3-state Potts model on the pyrochlore lattice, with J₁, J₂, J₃, J₃′ and J₅

The infinite pyrochlore lattice has sites (0,0,0), (1,1,0), (1,0,1), (0,1,1), repeated with periods (2,2,0), (2,0,2) and (0,2,2), with metric R² = x² + y² + z². Each site has one of 3 colours s, and H = Σ J δ(sᵢ, sⱼ), counting each pair once, with couplings labelled by symmetry class.

class | R² | example | pairs per site
1 | 2 | (0,0,0) to (1,1,0) | 3
2 | 6 | (0,0,0) to (2,−1,1) | 6
3 | 8 | (0,0,0) to (−2,2,0), no site at its midpoint | 3
3′ | 8 | (0,0,0) to (2,2,0), a site at its midpoint | 3
5 | 14 | (0,0,0) to (3,2,1) | 12

Bound the ground-state energy per site, E₀, for (J₁, J₂, J₃, J₃′, J₅) = (3, −2, −1, 2, −2), (3, −1, 1, 1, −1) and (8, 5, 4, 4, 1).

With spatial averages P = ⟨δ(sᵢ, sⱼ)⟩, the energy per site is E = 3J₁P₁ + 6J₂P₂ + 3J₃P₃ + 3J₃′P₃′ + 12J₅P₅. An inequality that holds in every state of a small cluster can be averaged over all the cluster's symmetry images. That makes it a linear constraint on these moments in any configuration, periodic or not. Below, a, b, c, … are the values on a cluster's sites, in order, and brackets give the classes of their pairs. Each step adds a constraint that the last optimum violates, and minimizes E again. The steps were picked from a wider search, with the final certificate known.

For (3, −2, −1, 2, −2), E = 9P₁ − 12P₂ − 3P₃ + 6P₃′ − 24P₅. Term by term, E ≥ −39 at the moments (P₁, P₂, P₃, P₃′, P₅) = (0, 1, 1, 0, 1).
On the right triangle a (0,0,0), b (2,2,0), c (3,1,2) [bc in class 2; ab in 3′; ac in 5], weights 1, 1, −1 give ⟨Σ N²⟩ = 3 − 2P₂ + 2P₃′ − 2P₅ ≥ 1, or L₁ = 1 − P₂ + P₃′ − P₅ ≥ 0. Here N is the total weight of the sites of one colour, and 3 integers with a given sum have the least Σ N² when as equal as possible. It was −1 at the last optimum; now linear programming gives E ≥ −33 at (0, 1, 1, 1, 1).
On the triangle a (−2,−2,0), b (0,0,0), c (1,0,1) [bc in 1; ab in 3′; ac in 5], weights −1, 1, 1 give ⟨Σ N²⟩ = 3 + 2P₁ − 2P₃′ − 2P₅ ≥ 1, or L₂ = 1 + P₁ − P₃′ − P₅ ≥ 0. It was −1; now E ≥ −27 at (0, 0, 1, 0, 1).
On (0,0,0), (−2,2,0), (1,0,1) [ac in 1; ab in 3; bc in 5], weights 1, −1, 1 give ⟨Σ N²⟩ = 3 + 2P₁ − 2P₃ − 2P₅ ≥ 1, or L₃ = 1 + P₁ − P₃ − P₅ ≥ 0. It was −1; now E ≥ −24 at (0, 0, 0, 0, 1).
The certificate is E + 24 = 12L₁ + 6L₂ + 3L₃ + 3(1 − P₅), in which no term is negative. From above, a search of periodic cells suggests colour 1 everywhere. Per cell 12 of 12, 24 of 24, 12 of 12, 12 of 12 and 48 of 48 pairs are alike, and the moments are (1, 1, 1, 1, 1), so E₀ = −24.
Relative to the ordering energy (a uniformly random configuration’s energy minus this one’s), −8 + 24 = 16, the gap went 94%, 56%, 19%, 0, and dropping one constraint reopens it to 75% (L₁), 38% (L₂) or 19% (L₃).

For (3, −1, 1, 1, −1), E = 9P₁ − 6P₂ + 3P₃ + 3P₃′ − 12P₅. With L₁ to L₃, E ≥ −12 at (0, 0, 0, 0, 1).
On (0,0,0), (1,1,0), (3,−2,1) [ab in 1; ac, bc in 5], weights 1, 1, −1 give ⟨Σ N²⟩ = 3 + 2P₁ − 4P₅ ≥ 1, or L₄ = 1 + P₁ − 2P₅ ≥ 0. It was −1; now E ≥ −21/2 at (0, 1, 0, 1/2, 1/2).
On (0,0,0), (1,1,0), (2,−1,1) [ab in 1; ac, bc in 2], weights 1, 1, −1 give ⟨Σ N²⟩ = 3 + 2P₁ − 4P₂ ≥ 1, or L₅ = 1 + P₁ − 2P₂ ≥ 0. It was −1; now E ≥ −9 at (0, 1/2, 0, 0, 1/2).
On the regular tetrahedron a (0,0,0), b (2,2,0), c (2,0,2), d (0,2,2) [bc, bd, cd in 3; ab, ac, ad in 3′], unit weights give ⟨Σ N²⟩ = 4 + 6P₃ + 6P₃′ ≥ 4+1+1, or L₆ = −1 + 3P₃ + 3P₃′ ≥ 0. It was −1; now E ≥ −8 at (0, 1/2, 0, 1/3, 1/2).
The certificate is E + 8 = 6L₄ + 3L₅ + L₆. Take colour 1 at (0,0,0), (2,3,1), (3,1,2), (1,2,3); colour 2 at (1,1,0), (3,2,1), (2,0,2), (0,3,3); otherwise colour 3, with periods (4,0,0), (0,4,0), (0,0,4) (16-site cell). Per cell 8 of 48, 56 of 96, 8 of 48, 8 of 48 and 112 of 192 pairs are alike, and the moments are (1/6, 7/12, 1/6, 1/6, 7/12), so E₀ = −8.
Relative to the ordering energy, −1 + 8 = 7, the gap went 57%, 36%, 14%, 0, and dropping one constraint reopens it to 43% (L₄), 36% (L₅) or 14% (L₆). The simpler choice of colour 1 everywhere has moments (1, 1, 1, 1, 1), so the certificate's nonzero term is L₆ = 5, and it lies 5 above the lower bound.

For (8, 5, 4, 4, 1), E = 24P₁ + 30P₂ + 12P₃ + 12P₃′ + 12P₅. With L₁ to L₆, E ≥ 4 at (0, 0, 0, 1/3, 0).
On a (1,2,−1), b (0,0,0), c (2,2,0), d (0,1,1), e (2,0,2) [ac, bd in 1; ab, ad, cd, de in 2; ce in 3; bc, be in 3′; ae in 5], unit weights give ⟨Σ N²⟩ = 5 + 4P₁ + 8P₂ + 2P₃ + 4P₃′ + 2P₅ ≥ 4+4+1, or L₇ = −2 + 2P₁ + 4P₂ + P₃ + 2P₃′ + P₅ ≥ 0. It was −4/3; now E ≥ 12 at (0, 0, 0, 1, 0).
On a (1,1,0), b (2,2,0), c (1,0,1), d (3,2,1), e (2,0,2), f (3,1,2), g (0,3,3) [ab, ac, bd, ce, df, ef in 1; ad, ae, bc, bf, cf, de in 2; af, be, cd in 3; ag, bg, cg, dg, eg, fg in 5], unit weights give ⟨Σ N²⟩ = 7 + 12P₁ + 12P₂ + 6P₃ + 12P₅ ≥ 9+4+4, or L₈ = −5 + 6P₁ + 6P₂ + 3P₃ + 6P₅ ≥ 0. It was −5; now E ≥ 35/2 at (0, 1/4, 1/6, 1/6, 1/2).
On a (1,2,−1), b (0,0,0), c (1,1,0), d (2,2,0), e (1,0,1), f (3,2,1), g (1,−1,2), k (2,0,2), l (3,1,2), with [ab] for δ(a, b), add these lines, whose means follow the arrows:
  2([bc] + [be] + [cd] + [ce] + [df] + [ek] + [fl] + [kl]) + [ac] + [ad] + [eg] + [gk] → 20P₁
  2([cf] + [ck] + [de] + [dl] + [el] + [fk]) + [ab] + [bg] → 14P₂
  2([cl] + [dk] + [ef]) → 6P₃
  2([bd] + [bk]) + [ae] + [af] + [cg] + [gl] → 8P₃′
  2([bf] + [bl]) + [ak] + [al] + [dg] + [fg] → 8P₅
Over 3⁹ states the least sum is 14, so L₉ = −7 + 10P₁ + 7P₂ + 3P₃ + 4P₃′ + 4P₅ ≥ 0. It was −25/12; now E ≥ 19 at (1/3, 0, 0, 5/12, 1/2).
On a (−1,−1,0), b (0,0,0), c (1,1,0), d (2,2,0), e (2,−1,1), f (1,0,1), g (0,1,1), k (−1,2,1), l (1,−1,2), m (2,0,2), o (−1,1,2), p (0,2,2), add:
  4([bc] + [bf] + [bg] + [cf] + [cg] + [fg] + [lm] + [op]) + 2([ab] + [cd] + [fl] + [fm] + [go] + [gp]) + [el] + [em] + [ko] + [kp] → 48P₁
  6([af] + [ag] + [df] + [dg] + [fo] + [fp] + [gl] + [gm]) + 4([bl] + [bo] + [cm] + [cp]) + 2([be] + [bk] + [ce] + [ck]) → 72P₂
  6([al] + [ao] + [dm] + [dp]) + 4([lo] + [mp]) → 32P₃
  6([ac] + [bd]) + 4([bm] + [bp] + [cl] + [co]) → 28P₃′
  2([am] + [ap] + [dl] + [do]) + [eo] + [ep] + [kl] + [km] → 12P₅
Over 3¹² states the least sum is 40, so L₁₀ = −10 + 12P₁ + 18P₂ + 8P₃ + 7P₃′ + 3P₅ ≥ 0. It was −19/12; now E ≥ 816/41 at (101/246, 38/369, 6/41, 23/123, 91/369).
On a cluster of 12 sites, optimized weights (not listed), checked on all 3¹² states, give L₁₁ = −53 + 59P₁ + 94P₂ + 39P₃ + 41P₃′ + 22P₅ ≥ 0. It was −73/246; now E ≥ 4724/237 at (275/711, 152/2133, 145/711, 55/237, 583/2133).
The certificate is E − 4724/237 = (124/79)L₇ + (178/237)L₈ + (58/79)L₉ + (20/79)L₁₀ + (8/79)L₁₁. Take colour 1 where z ≡ 0 mod 3; colour 2 for 2; otherwise colour 3 (12-site cell). Per cell 12 of 36, 0 of 72, 12 of 36, 12 of 36 and 48 of 144 pairs are alike, and the moments are (1/3, 0, 1/3, 1/3, 1/3), so 4724/237 ≤ E₀ ≤ 20. The gap, (8/79)·(2/3) = 16/237, comes from L₁₁ = 2/3. The search did not close it.
Relative to the ordering energy, 30 − 20 = 10, the gap went 160%, 80%, 25%, 10%, 0.98%, 0.68%, and dropping one constraint widens it to 4.6% (L₇), 15% (L₈), 18% (L₉), 1.1% (L₁₀) or 0.98% (L₁₁). The simpler choice of colour 1 at (1,0,1), (1,4,1); colour 2 at (1,1,0), (1,5,0), (0,1,1); otherwise colour 3, with periods (2,0,2), (0,2,2), (2,2,−4) (8-site cell) has moments (1/6, 1/6, 5/6, 11/12, 1/6), so the certificate's nonzero terms are L₇ = 11/6, L₈ = 1/2, L₉ = 8/3, L₁₀ = 103/12 and L₁₁ = 185/4, and it lies (124/79)·(11/6) + (178/237)·(1/2) + (58/79)·(8/3) + (20/79)·(103/12) + (8/79)·(185/4) = 2860/237 above the lower bound.

The searches whose results were kept took 0.7 s.